Weighted cluster bounds for the site-dependent Hubbard model on the chain of linked pentagons at n = 1

Spin-½ electrons move on an infinite one-dimensional lattice with sites A, B, C, D and E in each cell. Each cell's bonds, with the far end's cell offset in brackets, are of four types:
  α (in pentagons): A–B, C–D, with t = 1
  β (in pentagons): A–E, D–E, with t = 1
  γ (in pentagons): B–C, with t = 1
  δ (links): D–A(1), with t = 0.5
Coordination numbers are 3 for A and D, and 2 for B, C and E.

  H = −Σ_bonds t T_ij + Σ_sites U d_i,

with T_ij = Σ_σ (c†_iσ c_jσ + h.c.), n_i = n_i↑ + n_i↓ and d_i = n_i↑ n_i↓. Here U = 2 on A and D; U = −2 on B, C and E. There is n = 1 electron per site, and e is the ground-state energy per site. How well do clusters of 2 to 7 sites, and stars, bound e from below?

Bounds are rounded outwards (lower ones down, upper ones up), and levels are rounded down unless marked “about”. Unless stated otherwise, gaps and percentages come from the printed numbers.

Single bonds. Sharing each site's terms equally among its bonds writes H − μ Σ n_i, with μ = −0.8, as a sum of two-site operators h.
  α, 2 per cell (1 = A, 2 = B): h = −T_12 + (2/3) d_1 − d_2 + (4/15) n_1 + 0.4 n_2. With N = 0 to 4 electrons the lowest levels are 0, 1/3 − (1/15)√226 ≥ −0.6689, −1.5467, 5/6 − (1/30)√1429 ≥ −0.4268 and 1.
  β, 2 per cell (1 = A, 2 = E): the same h as α.
  γ, 1 per cell (1 = B, 2 = C): h = −T_12 − (d_1 + d_2) + 0.4(n_1 + n_2). The levels are 0, −0.6, 0.3 − 0.5√17 ≥ −1.7616, −0.8 and −0.4.
  δ, 1 per cell (1 = D, 2 = A): h = −0.5 T_12 + (2/3)(d_1 + d_2) + (4/15)(n_1 + n_2). The levels are 0, −7/30, 13/15 − (1/3)√10 ≥ −0.1875, 29/30 and 2.4.
A cell has ⟨Σ n_i⟩ = 5, so e ≥ [2 × (−1.5467) + 2 × (−1.5467) − 1.7616 − 0.2334 − 0.8 × 5]/5 ≥ −2.4364.

Stars. Give each site its own terms, with μ = −0.6, and half of each of its bonds. Its neighbours then enter through a single orbital 2, with hopping ½√(Σt²).
  A and D: Σt² = 2 × 1² + 0.5², so h = −0.75 T_12 + 2 d_1 + 0.6 n_1, with lowest levels 0, 0.3 − 0.15√29 ≥ −0.5078, −0.9100, 1.9 − 0.05√901 ≥ 0.3991 and 3.2 for N = 0 to 4.
  B and C: Σt² = 2 × 1², so h = −√0.5 T_12 − 2 d_1 + 0.6 n_1, with lowest levels 0, 0.3 − 0.1√59 ≥ −0.4682, −1.4987, −0.1 − 0.3√11 ≥ −1.0950 and −0.8 for N = 0 to 4.
  E: Σt² = 2 × 1², so h = −√0.5 T_12 − 2 d_1 + 0.6 n_1, with lowest levels 0, 0.3 − 0.1√59 ≥ −0.4682, −1.4987, −0.1 − 0.3√11 ≥ −1.0950 and −0.8 for N = 0 to 4.
So e ≥ [2 × (−0.9100) + 2 × (−1.4987) − 1.4987 − 0.6 × 5]/5 ≥ −1.8633.

Upper bounds come from trial states. Uncorrelated sites, filled at random so as to minimize just the on-site terms, have energy −1. A BCS state (on-site pair amplitudes up to 0.25) gives e ≤ −1.6278. Matrix-product states of bond dimension 16, 40 and 100 give e ≤ −1.6431, −1.6489 and −1.6507. A gap is the distance from a lower bound to −1.6507, relative to the energy −1 + 1.6507 = 0.6507 gained over the uncorrelated sites.

Anderson's clusters. Averaging a ground state over the lattice's symmetries keeps its energy and gives equivalent terms equal means. The equivalent sites are A ~ D and B ~ C. So if a cluster operator h has the same total coefficient, for each type of term, as one cell of H − μ Σ n_i, then 5e − 5μ = ⟨h⟩, which is at least the lowest level λ of h over all sectors of particle number and Sᶻ. Each bound has its own best μ, and a cluster's means refer to a mixture of the lowest states of h with the right density. Several clusters (I, II, …) may share h, and then their λ add. In equal sharing, each of them counts once for every symmetric copy that it has per cell. The table gives the lower bound on e when each total is shared equally, and when the shares are optimized. Sites are named by position, so B1 is site B of cell 1.
row | sites | shape | bonds | largest sector | equal weights | optimized | gap | seconds
(a) | A0 B0 E0; A0 B0 C0; C0 D0 A1 | path; path; path | 1α 1β; 1α 1γ; 1α 1δ | 9 | −2.1039 | −1.9086 | 40% | 0.2
(b) | A0 B0 C0; D0 E0 A1; A0 D0 E0 | path; path; path | 1α 1γ; 1β 1δ; 2β | 9 | −2.0894 | −1.9372 | 44% | 0.2
(c) | C0 D0 E0 A1; A0 B0 C0 E0; A0 B0 D0 E0 | star; path; path | 1α 1β 1δ; 1α 1β 1γ; 1α 2β | 36 | −1.9791 | −1.7927 | 22% | 0.4
(d) | C0 D0 E0 A1; A0 B0 C0 D0; A0 B0 D0 E0 | star; path; path | 1α 1β 1δ; 2α 1γ; 1α 2β | 36 | −1.9712 | −1.7885 | 21% | 0.3
(e) | B0 C0 D0 E0 A1; A0 B0 C0 D0 E0 | tree; 5-ring | 1α 1β 1γ 1δ; 2α 2β 1γ | 100 | −1.8270 | −1.7036 | 8.1% | 0.4
(f) | A0 B0 C0 D0 E0 A1 | 5-ring, one dangling site | 2α 2β 1γ 1δ | 400 | −1.7215 | −1.6801 | 4.5% | 0.5
(g) | A0 B0 C0 D0 E0 A1 B1 | 5-ring, two dangling sites | 3α 2β 1γ 1δ | 1225 | −1.7676 | −1.6793 | 4.4% | 2
(h) | D0 A1 B1 C1 D1 E1 A2 | 5-ring, two dangling sites | 2α 2β 1γ 2δ | 1225 | −1.7750 | −1.6797 | 4.5% | 0.8
With equal weights (g) and (h) each lose to some smaller cluster. Optimized, (e) with 5 sites beats every equal-weight row.

Number the sites as listed, from 1. Row (a) has bonds α 12, β 13 in I, α 12, γ 23 in II and α 12, δ 23 in III. Its optimized weights, at μ = −0.74, round to
  h on I = −1.24 T_12 − 2 T_13 + 3.17 d_1 + 0.15 d_2 − 2 d_3 + 0.58 n_1 + 0.13 n_2 + 0.74 n_3.
  h on II = −0.7 T_12 − T_23 + 0.53 d_1 − 3.04 d_2 − 1.01 d_3 + 0.06 n_1 + 1.17 n_2 + 0.15 n_3.
  h on III = −0.06 T_12 − 0.5 T_23 + 0.19 d_2 + 0.11 d_3 − 0.1 d_1 + 0.43 n_2 + 0.41 n_3 + 0.03 n_1.
With 0, 1, 2, … electrons the lowest levels are about 0.00, −1.80, −3.472, −3.471, −3.470, −0.54, 4.22 on I; 0.00, −0.69, −2.223, −2.227, −2.230, −1.58, −0.76 on II; 0.00, −0.09, −0.146, −0.144, −0.133, 0.87, 1.94 on III. The proved minima give e ≥ [−3.4719 − 2.2298 − 0.1461 − 0.74 × 5]/5 ≥ −1.9096. A separate certificate, not shown, has less rounded coefficients, and its own minima over all particle numbers give −1.9086.

Row (e) has bonds α 23, β 34, γ 12, δ 35 in I and α 12 34, β 15 45, γ 23 in II. Its optimized weights, at μ = −0.94, round to
  h on I = −0.39 T_23 − 0.43 T_34 − 0.13 T_12 − 0.5 T_35 + 0.52 d_3 + 0.28 d_5 − 0.05 d_1 − 0.62 d_2 − 0.17 d_4 + 0.79 n_3 + 0.12 n_5 − 0.02 n_1 + 0.29 n_2 − 0.03 n_4.
  h on II = −1.61(T_12 + T_34)/2 − 1.57(T_15 + T_45)/2 − 0.87 T_23 + 3.2(d_1 + d_4)/2 − 3.33(d_2 + d_3)/2 − 1.83 d_5 + 0.97(n_1 + n_4)/2 + 1.61(n_2 + n_3)/2 + 0.97 n_5.
The levels are about 0.00, −0.41, −0.81, −0.90, −1.061, −1.056, −1.053, −0.99, −0.79, 0.58, 2.26 on I; 0.00, −0.92, −2.08, −2.12, −2.763, −2.71, −2.759, −1.36, 0.12, 2.55, 5.14 on II. The proved minima give e ≥ [−1.0607 − 2.7629 − 0.94 × 5]/5 ≥ −1.7048. A separate certificate with less rounded coefficients gives −1.7036.

Row (f) has bonds α 12 34, β 15 45, γ 23, δ 46. Its optimized weights, at μ = −1.04, round to
  h = −0.85 T_12 − 1.15 T_34 − 0.84 T_15 − 1.16 T_45 − T_23 − 0.5 T_46 + 1.5 d_1 + 2.28 d_4 + 0.22 d_6 − 1.88 d_2 − 2.12 d_3 − 2 d_5 + 0.65 n_1 + 1.17 n_4 + 0.26 n_6 + 0.98 n_2 + 1.1 n_3 + 1.04 n_5.
The levels are about 0.00, −1.06, −2.39, −2.48, −3.200, −3.200, −3.200, −2.87, −2.42, −0.79, 1.55, 4.33, 8.40. The proved minimum gives e ≥ [−3.2004 − 1.04 × 5]/5 ≥ −1.6801.

Row (g) has bonds α 12 34 67, β 15 45, γ 23, δ 46. In its certificate, at μ = −0.98, h is the sum over rows of the coefficient times the average of the operators.
operators | equal share | mean at equal shares (uncertified) | optimized coefficient, rounded
T_ij on α bonds, total −2:
  T_12 | 1/3 | 0.66 | −0.83
  T_34 | 1/3 | 0.67 | −1.13
  T_67 | 1/3 | 1.40 | −0.04
T_ij on β bonds, total −2:
  T_15 | 1/2 | 1.18 | −0.84
  T_45 | 1/2 | 1.15 | −1.16
d_i on A and D, total 4:
  d_1 | 1/3 | 0.04 | 1.51
  d_4 | 1/3 | 0.05 | 2.17
  d_6 | 1/3 | 0.03 | 0.32
d_i on B and C, total −4:
  d_2 | 1/3 | 0.42 | −1.88
  d_3 | 1/3 | 0.42 | −2.13
  d_7 | 1/3 | 0.70 | 0.01
n_i on A and D, total 1.96:
  n_1 | 1/3 | 0.41 | 0.6
  n_4 | 1/3 | 0.45 | 1.14
  n_6 | 1/3 | 0.35 | 0.22
n_i on B and C, total 1.96:
  n_2 | 1/3 | 1.19 | 0.92
  n_3 | 1/3 | 1.17 | 1.06
  n_7 | 1/3 | 1.67 | −0.02
The terms that leave no choice add −T_23 − 0.5 T_46 − 2 d_5 + 0.98 n_5.
The levels are about 0.00, −1.09, −2.46, −2.61, −3.40, −3.453, −3.496, −3.495, −3.497, −3.20, −2.71, −1.15, 1.13, 3.86, 7.80. The proved minimum gives e ≥ [−3.4973 − 0.98 × 5]/5 ≥ −1.6795. A separate certificate with less rounded coefficients gives −1.6793. Equal weights let ⟨T_67⟩ exceed ⟨T_12⟩ by 0.74, and the optimum brings both to about 0.89.

Reweighting (g) gains 0.0883, or 76% of its gap at equal weights. By the unrounded bounds of separate runs, reweighting only T_ij gives 37% of that gain, only n_i gives 26% and only d_i gives 21%. Reweighting all but T_ij gives 26%, all but n_i gives 67% and all but d_i gives 69%.

The gap 0.0286 of (g) splits among the terms of H by the difference of their uncertified means:
term | coefficient per site | mean in the bound | in the best trial state | part of the gap
T_ij on α bonds | −0.4 | 0.89337 | 0.87480 | 0.0074
T_ij on β bonds | −0.4 | 1.06021 | 1.03682 | 0.0094
T_ij on γ bonds | −0.2 | 1.23493 | 1.17302 | 0.0124
T_ij on δ bonds | −0.1 | 0.71733 | 0.39985 | 0.0317
d_i on A and D | 0.8 | 0.04366 | 0.03701 | −0.0053
d_i on B and C | −0.8 | 0.44144 | 0.46623 | −0.0198
d_i on E | −0.4 | 0.65222 | 0.67022 | −0.0072

Result: −1.6793 ≤ e ≤ −1.6507, a gap of 4.4%. The lower bound comes from the separate certificate for row (g). The best mean-field energy found, −1.6278, is too high by 0.0229 to 0.0515.